A wire network of seven cells at flux 1/2 per square

· 1 · · ·
· 2 2 3 3
2 2 2 2 4
5 · 2 2 ·
6 · 7 · ·

Equal digits mark the unit squares of one cell, and thin wires follow the cells' outlines. With f = 1/2 flux quanta per square, bound the lowest eigenvalue λ of (−i d/ds − a)², where a is the vector potential along a wire and junctions are Kirchhoff. In a superconductor, λ sets the Little–Parks shift of Tc.

Bounds are rounded outwards (lower ones down, upper ones up). Percentages come from the printed bounds.

From the picture's lower left corner, the junctions are at A(1, 4), B(2, 4), C(3, 4), D(4, 3), E(5, 3), F(0, 2), G(1, 2), H(4, 2), I(0, 1), J(1, 1), K(2, 1), L(3, 1). A ring of length P whose flux is δ from an integer costs at least (2πδ/P)². Share out each wire's kinetic energy among rings:

cells enclosed | wires | P | flux | level | share | share×level ≥
1 | AB AB′ | 4 | 1/2 | π²/16 | 1/6 | 0.1028
4 | DE DH EH | 4 | 1/2 | π²/16 | 1/6 | 0.1028
5 | FG FI GJ IJ | 4 | 1/2 | π²/16 | 1/6 | 0.1028
6 | IJ IJ′ | 4 | 1/2 | π²/16 | 1/6 | 0.1028
7 | KL KL′ | 4 | 1/2 | π²/16 | 1/6 | 0.1028
1, 2 | AB′ AF BC CD DH FG GK HL KL | 16 | 9/2 | π²/256 | 1/6 | 0.0064
2, 5 | AB AF BC CD DH FI GJ GK HL IJ KL | 16 | 9/2 | π²/256 | 1/3 | 0.0128
2, 7 | AB AF BC CD DH FG GK HL KL′ | 16 | 9/2 | π²/256 | 1/6 | 0.0064
3, 4 | CD CE DH EH | 8 | 3/2 | π²/64 | 1/6 | 0.0257
2, 3, 4 | AB AF BC CE EH FG GK HL KL | 16 | 11/2 | π²/256 | 1/3 | 0.0128

No wire's shares may exceed 1 in all, and each wire collects share×level from every ring through it. The phase θ is for later.

wire | cells beside it | ℓ | θ = 2πf∫x dy | share used | cost per probability
AB | 1, 2 | 1 | 0 | 1 | 0.1028 + 0.0128 + 0.0064 + 0.0128 = 0.1348
AB′ | 1 | 3 | −π | 1/3 | 0.1028 + 0.0064 = 0.1092
AF | 2 | 3 | −π | 1 | 0.0064 + 0.0128 + 0.0064 + 0.0128 = 0.0384
BC | 2 | 1 | 0 | 1 | 0.0064 + 0.0128 + 0.0064 + 0.0128 = 0.0384
CD | 2, 3 | 2 | −3π | 5/6 | 0.0064 + 0.0128 + 0.0064 + 0.0257 = 0.0513
CE | 3 | 3 | −5π | 1/2 | 0.0257 + 0.0128 = 0.0385
DE | 3, 4 | 1 | 0 | 1/6 | 0.1028
DH | 2, 4 | 1 | −4π | 1 | 0.1028 + 0.0064 + 0.0128 + 0.0064 + 0.0257 = 0.1541
EH | 4 | 2 | −5π | 2/3 | 0.1028 + 0.0257 + 0.0128 = 0.1413
FG | 2, 5 | 1 | 0 | 5/6 | 0.1028 + 0.0064 + 0.0064 + 0.0128 = 0.1284
FI | 5 | 1 | 0 | 1/2 | 0.1028 + 0.0128 = 0.1156
GJ | 5 | 1 | −π | 1/2 | 0.1028 + 0.0128 = 0.1156
GK | 2 | 2 | −2π | 1 | 0.0064 + 0.0128 + 0.0064 + 0.0128 = 0.0384
HL | 2 | 2 | −4π | 1 | 0.0064 + 0.0128 + 0.0064 + 0.0128 = 0.0384
IJ | 5, 6 | 1 | 0 | 2/3 | 0.1028 + 0.1028 + 0.0128 = 0.2184
IJ′ | 6 | 3 | π | 1/6 | 0.1028
KL | 2, 7 | 1 | 0 | 1 | 0.1028 + 0.0064 + 0.0128 + 0.0128 = 0.1348
KL′ | 7 | 3 | π | 1/3 | 0.1028 + 0.0064 = 0.1092

The cheapest wire bounds the whole, so λ ≥ 0.0384, set by AF, BC, GK and HL. From above, London's trial state has constant modulus. If its phase winds (0, 4, 1, 1, 1, 0, 0) times around the cells, its loop currents 2πj obey Kirchhoff's equations, with lengths as resistances and winding − flux as the source:

4j₁ − j₂ = −1/2
−j₁ + 14j₂ − 2j₃ − j₄ − j₅ − j₇ = 4 − 4
−2j₂ + 6j₃ − j₄ = 1 − 1
−j₂ − j₃ + 4j₄ = 1 − 1/2
−j₂ + 4j₅ − j₆ = 1 − 1/2
−j₅ + 4j₆ = −1/2
−j₂ + 4j₇ = −1/2

Thus j ≈ (−0.124506, 0.001976, 0.022512, 0.131122, 0.100527, −0.099868, −0.124506), and Σj×(right side) ≈ 0.29026. Times 4π², over the total length 32, this gives λ ≤ 0.3581. The windings (0, 4, 1, 0, 1, 0, 1) give the next-lowest value, 0.3586.

Solving on each wire gives an exact count. The levels below k² number Σ⌊kℓ/π⌋ plus the negative pivots of the Hermitian matrix with diagonal Σ cot kℓ and off-diagonals −Σexp(iθ)/sin kℓ.

Here every kℓ is below π, so only the pivots count.

k | pivots, A to L | count
0.4404 | 2.63, 3.84, 1.77, 4.12, 0.265, 3.48, 3.49, 1.36, 1.79, 2.83, 2.14, 0.021 | 0
0.4405 | 2.63, 3.84, 1.77, 4.12, 0.263, 3.47, 3.48, 1.35, 1.77, 2.83, 2.13, −0.052 | 1

The count gives 0.193952 ≤ λ ≤ 0.194041. The rings reach 20% of that upper bound, and London's exceeds it by 85%.

The three methods at this and other fields:

flux f | rings' bound, best shares | λ | London's bound | windings
1/20 | 0.0128 | 0.0311 to 0.0312 | 0.0324 | (0, 0, 0, 0, 0, 0, 0)
1/10 | 0.0134 | 0.0274 to 0.0275 | 0.0284 | (0, 1, 0, 0, 0, 0, 0)
1/5 | 0.0276 | 0.0999 to 0.1000 | 0.114 | (0, 2, 0, 0, 0, 0, 0)
3/10 | 0.0299 | 0.170 to 0.171 | 0.197 | (0, 3, 1, 0, 0, 0, 0)
2/5 | 0.0246 | 0.182 to 0.183 | 0.293 | (0, 3, 1, 0, 1, 0, 0)
1/2 | 0.0385 | 0.193952 to 0.194041 | 0.359 | (0, 4, 1, 1, 1, 0, 0)